Staging in an intercalation compound, with V₄, V₅, V₆, V₇, V₈ and μ

Each gallery of an infinite layered host is empty or full, n = 0 or 1, and full galleries must be at least 4 apart. The energy is the sum over i of w = V₄nᵢ₋₄nᵢ + V₅nᵢ₋₅nᵢ + V₆nᵢ₋₆nᵢ + V₇nᵢ₋₇nᵢ + V₈nᵢ₋₈nᵢ − μnᵢ. Bound the least energy per gallery, E₀, over all sequences, for (V₄, V₅, V₆, V₇, V₈, μ) = (3, 6, 1, −1, 2, 12), (5, 3, 5, −4, 1, 17) and (3, −1, 2, −3, 1, 4).

A sequence is a walk v → v′ on 19 states, the last eight symbols, and w(x) is the cost of appending x, with × if that is forbidden. For any function u, u(v′) − u(v) telescopes, so E₀ ≥ min [w + u(v′) − u(v)] over all steps. Any cycle's mean cost is an upper bound, and the best u reaches the minimum mean cycle.

For (3, 6, 1, −1, 2, 12), no step is cheaper than appending 1 to 01000000, so E₀ ≥ −1 − 12 = −13.

v | w(0) | w(1)
00000000 | 0 | −12
00000001 | 0 | ×
00000010 | 0 | ×
00000100 | 0 | ×
00001000 | 0 | −9
00010000 | 0 | −6
00010001 | 0 | ×
00100000 | 0 | −11
00100001 | 0 | ×
00100010 | 0 | ×
01000000 | 0 | −13
01000001 | 0 | ×
01000010 | 0 | ×
01000100 | 0 | ×
10000000 | 0 | −10
10000001 | 0 | ×
10000010 | 0 | ×
10000100 | 0 | ×
10001000 | 0 | −7

Write the state as abdegmqr. A linear program finds the best polynomial u of each degree.
Karp's algorithm finds the cycle (0000010001), which gives E₀ ≤ −2. Gaps are relative to the full range of the energy per gallery, from the minimum to the maximum mean cycle, 2.
Degree 1, 8 coefficients: u = (13g + 26m + 39q + 52r)/5 gives E₀ ≥ −13/5, a gap of 30%.
Degree 2, 18 coefficients: u = d + 3e + 4g + 6m + 8q + 10r + ag + 2bm + br − b − 4dr − 2er gives E₀ ≥ −2. Then no excess Δ = w + u(v′) − u(v) + 2 is negative:

v | u | Δ(0) | Δ(1)
00000000 | 0 | 2 | 0
00000001 | 10 | 0 | ×
00000010 | 8 | 0 | ×
00000100 | 6 | 0 | ×
00001000 | 4 | 1 | 0
00010000 | 3 | 0 | 0
00010001 | 11 | 0 | ×
00100000 | 1 | 0 | 0
00100001 | 7 | 2 | ×
00100010 | 9 | 0 | ×
01000000 | −1 | 3 | 0
01000001 | 10 | 0 | ×
01000010 | 7 | 1 | ×
01000100 | 7 | 0 | ×
10000000 | 0 | 2 | 2
10000001 | 10 | 0 | ×
10000010 | 8 | 0 | ×
10000100 | 6 | 0 | ×
10001000 | 5 | 0 | 1

Δ vanishes along 00010001 → 00100010 → 01000100 → 10001000 → 00010000 → 00100000 → 01000001 → 10000010 → 00000100 → 00001000 → 00010001, which repeats (0000010001), with spacings 6 and 4, so E₀ = (V₄ + V₆ − 2μ)/10 = −2. Other cycles, such as (00000010001), have no excess either. In all, 14 steps on 13 states lie on such cycles. The largest eigenvalue of their adjacency matrix is the root 1.0683 of x¹¹ − x − 1, whose logarithm, 0.066, is the residual entropy per gallery. Now vary μ alone. As E₀ is concave, certificates at the crossings and limits (not shown) prove the whole table.

a ground state | E₀ | range
(0) | 0 | μ ≤ −1
(0000001) | (−1 − μ)/7 | −1 ≤ μ ≤ 25/3
(00000010001) | (2 − 2μ)/11 | 25/3 ≤ μ ≤ 12
(0000010001) | (2 − μ)/5 | 12 ≤ μ ≤ 17
(0001) | (5 − μ)/4 | μ ≥ 17

For (5, 3, 5, −4, 1, 17), no step is cheaper than appending 1 to 01000000, so E₀ ≥ −4 − 17 = −21.

v | w(0) | w(1)
00000000 | 0 | −17
00000001 | 0 | ×
00000010 | 0 | ×
00000100 | 0 | ×
00001000 | 0 | −12
00010000 | 0 | −14
00010001 | 0 | ×
00100000 | 0 | −12
00100001 | 0 | ×
00100010 | 0 | ×
01000000 | 0 | −21
01000001 | 0 | ×
01000010 | 0 | ×
01000100 | 0 | ×
10000000 | 0 | −16
10000001 | 0 | ×
10000010 | 0 | ×
10000100 | 0 | ×
10001000 | 0 | −11

Karp's algorithm finds the cycle (0000001), which gives E₀ ≤ −3. Gaps are relative to the full range, 3.
Degree 1, 8 coefficients: u = (21g + 42m + 63q + 84r)/5 gives E₀ ≥ −21/5, a gap of 40%.
Degree 2, 18 coefficients: u = 3e + 6g + 9m + 12q + 15r + 3bm + 3bq − 3b − 3er gives E₀ ≥ −3. Then no excess Δ = w + u(v′) − u(v) + 3 is negative:

v | u | Δ(0) | Δ(1)
00000000 | 0 | 3 | 1
00000001 | 15 | 0 | ×
00000010 | 12 | 0 | ×
00000100 | 9 | 0 | ×
00001000 | 6 | 0 | 0
00010000 | 3 | 0 | 1
00010001 | 15 | 0 | ×
00100000 | 0 | 0 | 3
00100001 | 15 | 0 | ×
00100010 | 12 | 0 | ×
01000000 | −3 | 6 | 0
01000001 | 12 | 3 | ×
01000010 | 12 | 0 | ×
01000100 | 9 | 0 | ×
10000000 | 0 | 3 | 2
10000001 | 15 | 0 | ×
10000010 | 12 | 0 | ×
10000100 | 9 | 0 | ×
10001000 | 6 | 0 | 1

Δ vanishes along 10000001 → 00000010 → 00000100 → 00001000 → 00010000 → 00100000 → 01000000 → 10000001, which repeats (0000001), which is stage 7, so E₀ = (V₇ − μ)/7 = −3. Other cycles, such as (00000010001), have no excess either. In all, 12 steps on 11 states lie on such cycles. The largest eigenvalue of their adjacency matrix is the root 1.0815 of x⁹ + x⁸ − x⁶ − x⁵ + x³ − x − 1, whose logarithm, 0.078, is the residual entropy per gallery. Now vary μ alone.

a ground state | E₀ | range
(0) | 0 | μ ≤ −4
(0000001) | (−4 − μ)/7 | −4 ≤ μ ≤ 17
(00000010001) | (1 − 2μ)/11 | 17 ≤ μ ≤ 79/4
(000010001) | (8 − 2μ)/9 | 79/4 ≤ μ ≤ 22
(0001) | (6 − μ)/4 | μ ≥ 22

For (3, −1, 2, −3, 1, 4), no step is cheaper than appending 1 to 01000000, so E₀ ≥ −3 − 4 = −7.

v | w(0) | w(1)
00000000 | 0 | −4
00000001 | 0 | ×
00000010 | 0 | ×
00000100 | 0 | ×
00001000 | 0 | −1
00010000 | 0 | −5
00010001 | 0 | ×
00100000 | 0 | −2
00100001 | 0 | ×
00100010 | 0 | ×
01000000 | 0 | −7
01000001 | 0 | ×
01000010 | 0 | ×
01000100 | 0 | ×
10000000 | 0 | −3
10000001 | 0 | ×
10000010 | 0 | ×
10000100 | 0 | ×
10001000 | 0 | 0

Karp's algorithm finds the cycle (00001), which gives E₀ ≤ −1. Gaps are relative to the full range, 1.
Degree 1, 8 coefficients: u = (7m + 13q + 19r − 9b − 8d − 7e)/5 gives E₀ ≥ −7/5, a gap of 40%.
Degree 2, 18 coefficients: u = a − 2b − d + g + 2m + 3q + 3r − 2ag − am − 4aq + bm + 2bq + 2dr gives E₀ ≥ −1. Then no excess Δ = w + u(v′) − u(v) + 1 is negative:

v | u | Δ(0) | Δ(1)
00000000 | 0 | 1 | 0
00000001 | 3 | 1 | ×
00000010 | 3 | 0 | ×
00000100 | 2 | 0 | ×
00001000 | 1 | 0 | 2
00010000 | 0 | 0 | 0
00010001 | 3 | 0 | ×
00100000 | −1 | 0 | 1
00100001 | 4 | 0 | ×
00100010 | 2 | 0 | ×
01000000 | −2 | 4 | 0
01000001 | 1 | 0 | ×
01000010 | 3 | 0 | ×
01000100 | 1 | 0 | ×
10000000 | 1 | 0 | 0
10000001 | 4 | 0 | ×
10000010 | 0 | 3 | ×
10000100 | 2 | 0 | ×
10001000 | 0 | 1 | 4

Δ vanishes along 00100001 → 01000010 → 10000100 → 00001000 → 00010000 → 00100001, which repeats (00001), which is stage 5, so E₀ = (V₅ − μ)/5 = −1. Other cycles, such as (0000001), have no excess either. In all, 11 steps on 10 states lie on such cycles. The largest eigenvalue of their adjacency matrix is the root 1.1237 of x⁵ + x⁴ − x² − x − 1, whose logarithm, 0.117, is the residual entropy per gallery. Now vary μ alone.

a ground state | E₀ | range
(0) | 0 | μ ≤ −3
(0000001) | (−3 − μ)/7 | −3 ≤ μ ≤ 4
(00001) | (−1 − μ)/5 | 4 ≤ μ ≤ 19
(000010001) | (2 − 2μ)/9 | 19 ≤ μ ≤ 28
(0001) | (4 − μ)/4 | μ ≥ 28